Choosing moments to bound the energy of a C₁₂H₁₂ cation with one pentagon in the Hubbard model

The neutral parent is C₁₂H₁₂, with the SMILES [CH2]C([CH2])=CC(C=C)=C1C=CC=C1. Its 12 carbons, numbered in that order, have one π orbital each, and the 12 bonds are 1–2–3, 4–5–6–7, 8–9–10–11–12, 2–4, 5–8 and 8–12. The Hamiltonian is H = −t Σ hᵢⱼ + U Σ nᵢ↑nᵢ↓, where hᵢⱼ = Σσ (c†ᵢσ cⱼσ + h.c.) hops along a bond. Here t = 1 and U = 4, so energies are in units of t.

E₀ is the lowest energy of this finite lattice model with 11 π electrons. Which of 11 families of constraints raise a lower bound on it most cheaply?

Bounds are rounded outwards (lower ones down, upper ones up). Unless stated otherwise, gaps and percentages come from the printed numbers.

The Hückel levels are −2.272, −1.843, −1.455, −0.796, −0.618, −0.328, 0, 0.528, 1.282, 1.618, 1.698 and 2.187, so 11 free electrons leave an open shell, with one in the orbital at −0.328, at a total of −14.30. With the interaction, the best determinant found gives E₀ ≤ −6.286, and a Lanczos vector of spin 3/2 over 731,808 determinants gives E₀ ≤ −7.633. Their difference, 1.347, serves as the correlation energy.

A ground state chosen with total Sᶻ = ½ makes the matrix ⟨A†B⟩ positive semidefinite for A, B in any list of operators, and has ⟨A†(Σnᵢ − 11)⟩ = ⟨A†(Sᶻ − ½)⟩ = 0, so the least ⟨H⟩ under these conditions is a lower bound. The first list has 1, cᵢσ, nᵢ, nᵢ↑nᵢ↓, cᵢ↑cᵢ↓, the spins Sᵢ and their adjoints. Averaging over the four permutations of the atoms that preserve H leaves 538 unknown moments, and the bound is −14.127. No state has the optimal moments found. They make atom 2 empty, single and double with probabilities p₀ = 0.000, p₁ = 1.000 and p₂ = 0.000, for which Cauchy–Schwarz limits √(⟨h₁₂⟩² + ⟨h₂₃⟩² + ⟨h₂₄⟩²) to √(8p₁)(√p₀ + √p₂) = 0.00, yet they have √(1.251² + 1.251² + 0.902²) = 1.99.

At atom 2 the equations of motion are
  [c₂↑, H] = −c₁↑ − c₃↑ − c₄↑ + 4n₂↓c₂↑,
  [n₂↓c₂↑, H] = 4n₂↓c₂↑ − (n₂↓c₁↑ − S⁻₂c₁↓ + c†₁↓c₂↑c₂↓) − (n₂↓c₃↑ − S⁻₂c₃↓ + c†₃↓c₂↑c₂↓) − (n₂↓c₄↑ − S⁻₂c₄↓ + c†₄↓c₂↑c₂↓).
They suggest some of these 11 candidates, each taken together with adjoints, spin-rotated images and i ↔ j:
- Hubbard operators: nᵢ↓cᵢ↑ on the 12 atoms
- hops: Σσ c†ᵢσ cⱼσ on the 12 bonds
- spin-flip hops: c†ᵢ↑cⱼ↓ on the 12 bonds
- spin-dressed electrons: Sᶻᵢcⱼ↑ + S⁻ᵢcⱼ↓ on the 12 bonds
- charge-dressed electrons: nᵢcⱼ↑ on the 12 bonds
- pair-dressed holes: c†ⱼ↓cᵢ↑cᵢ↓ on the 12 bonds
- exchange operators: Sᵢ·Sⱼ on the 12 bonds
- spin twists: Sᵢ×Sⱼ on the 12 bonds
- distant spin dressings: Sᶻᵢcₖ↑ + S⁻ᵢcₖ↓ on the 15 pairs i, k two bonds apart
- two-site density matrices: ρ ⪰ 0 on the 12 bonds
- three-site density matrices: ρ ⪰ 0 on the 15 connected triples

Each round tries every candidate left. The table gives the share of the remaining gap that it closes, and in brackets the moments that it adds. Of those that close at least 2% and a third of the round's largest share, the best per added moment is kept. A row ends when its family is kept, and too large means over 3500 moments. Nothing tried in round 5 reaches 2%, so we stop there. Figures for sets whose bounds aren't printed use unrounded values.

candidate | round 1 | round 2 | round 3 | round 4 | round 5
Hubbard operators | 76% (234) | 63% (182)
hops | 39% (315) | 22% (281) | 0% (281) | <0.1% (261) | 1% (199)
spin-flip hops | 4% (580) | 16% (546) | 5% (546) | 4% (506) | 0% (393)
spin-dressed electrons | <0.1% (615) | 33% (563) | 46% (825)
charge-dressed electrons | 47% (586) | 16% (534) | 7% (796) | 8% (1242) | too large
pair-dressed holes | 44% (548) | 17% (514) | 5% (776) | 10% (1242) | too large
exchange operators | 0% (247) | 0% (247) | 0% (247) | 0% (247) | 0% (176)
spin twists | 0% (141) | 14% (141) | 4% (141) | 3% (130) | 0% (88)
distant spin dressings | 0% (808) | 12% (808) | 30% (1048) | 27% (1701) | too large
two-site density matrices | 41% (52)
three-site density matrices | 73% (1791) | 54% (1739) | 36% (1677) | 30% (1422)

round | added | moments | largest block | seconds for the kept set | E₀ ≥ | gap/correlation energy
1 | two-site density matrices | 590 | 26 | 0.5 | −11.468 | 285%
2 | Hubbard operators | 772 | 26 | 0.8 | −9.053 | 105%
3 | spin-dressed electrons | 1597 | 35 | 3.4 | −8.394 | 56%
4 | three-site density matrices | 3019 | 35 | 22 | −8.163 | 39%

The spin-dressed electrons work together with the two-site density matrices: they raise the bound by under 0.001 in round 1, but by 1.253 in round 2. Once the two-site density matrices are in, the gain from charge-dressed electrons falls from 3.036 to 0.622. Leaving one family out of the final set multiplies its gap by 1.00 (two-site density matrices), 1.67 (Hubbard operators), 1.71 (spin-dressed electrons) and 1.44 (three-site density matrices).

Here are some uncertified moments of the optima found, beside the symmetry-averaged trial state's. Some spin correlations are left out.

moment | round 1 | round 2 | round 4 | trial state
⟨n₁⟩ | 0.854 | 0.957 | 0.929 | 0.976
⟨n₂⟩ | 0.955 | 0.894 | 0.901 | 0.956
⟨n₄⟩ | 0.875 | 0.888 | 0.860 | 0.900
⟨n₅⟩ | 0.923 | 0.846 | 0.859 | 0.862
⟨n₆⟩ | 0.925 | 0.931 | 0.947 | 0.957
⟨n₇⟩ | 0.880 | 0.960 | 0.953 | 0.956
⟨n₈⟩ | 0.952 | 0.876 | 0.890 | 0.883
⟨n₁↑n₁↓⟩ | 0.017 | 0.035 | 0.038 | 0.047
⟨n₂↑n₂↓⟩ | 0.075 | 0.102 | 0.100 | 0.112
⟨n₄↑n₄↓⟩ | 0.027 | 0.048 | 0.062 | 0.072
⟨n₅↑n₅↓⟩ | 0.033 | 0.074 | 0.086 | 0.093
⟨n₆↑n₆↓⟩ | 0.069 | 0.082 | 0.088 | 0.090
⟨n₇↑n₇↓⟩ | 0.047 | 0.051 | 0.060 | 0.064
⟨n₈↑n₈↓⟩ | 0.040 | 0.071 | 0.085 | 0.102
⟨h₁₂⟩ | 1.121 | 1.042 | 0.946 | 0.935
⟨h₂₄⟩ | 1.145 | 0.958 | 0.929 | 0.851
⟨h₄₅⟩ | 1.017 | 0.968 | 1.037 | 0.980
⟨h₅₆⟩ | 1.207 | 0.965 | 0.810 | 0.721
⟨h₅₈⟩ | 1.065 | 0.877 | 0.938 | 0.956
⟨h₆₇⟩ | 1.320 | 1.248 | 1.284 | 1.330
⟨h₈₉⟩ | 1.020 | 0.918 | 0.859 | 0.868
⟨S₁·S₂⟩ | – | – | −0.261 | −0.296
⟨S₂·S₄⟩ | – | – | −0.187 | −0.197
⟨S₄·S₅⟩ | – | – | −0.212 | −0.224
⟨S₅·S₆⟩ | – | – | −0.152 | −0.117
⟨S₅·S₈⟩ | – | – | −0.184 | −0.177
⟨S₆·S₇⟩ | – | – | −0.497 | −0.528

With the multipliers checked in interval arithmetic, the families kept give −8.163 ≤ E₀ ≤ −7.633. For other values of U, here is the bracket with the first list and Hubbard operators, and the share of it that one more family closes. Families that would need 1800 moments or more in the original model are left out.

U | 1 | 2 | 8 | 16
E₀ ≤ | −11.869 | −9.976 | −5.375 | −3.888
E₀ ≥ | −12.205 | −10.930 | −7.297 | −5.817
hops | 0% | 0% | 0% | <0.1%
spin-flip hops | 0% | 0% | 0% | 0%
spin-dressed electrons | 65% | 52% | 48% | 48%
charge-dressed electrons | 20% | 12% | 14% | 28%
pair-dressed holes | 10% | 5% | 3% | 2%
exchange operators | 0% | 0% | 0% | 0%
spin twists | 0% | 0% | 0% | 0%
two-site density matrices | 5% | 4% | 23% | 49%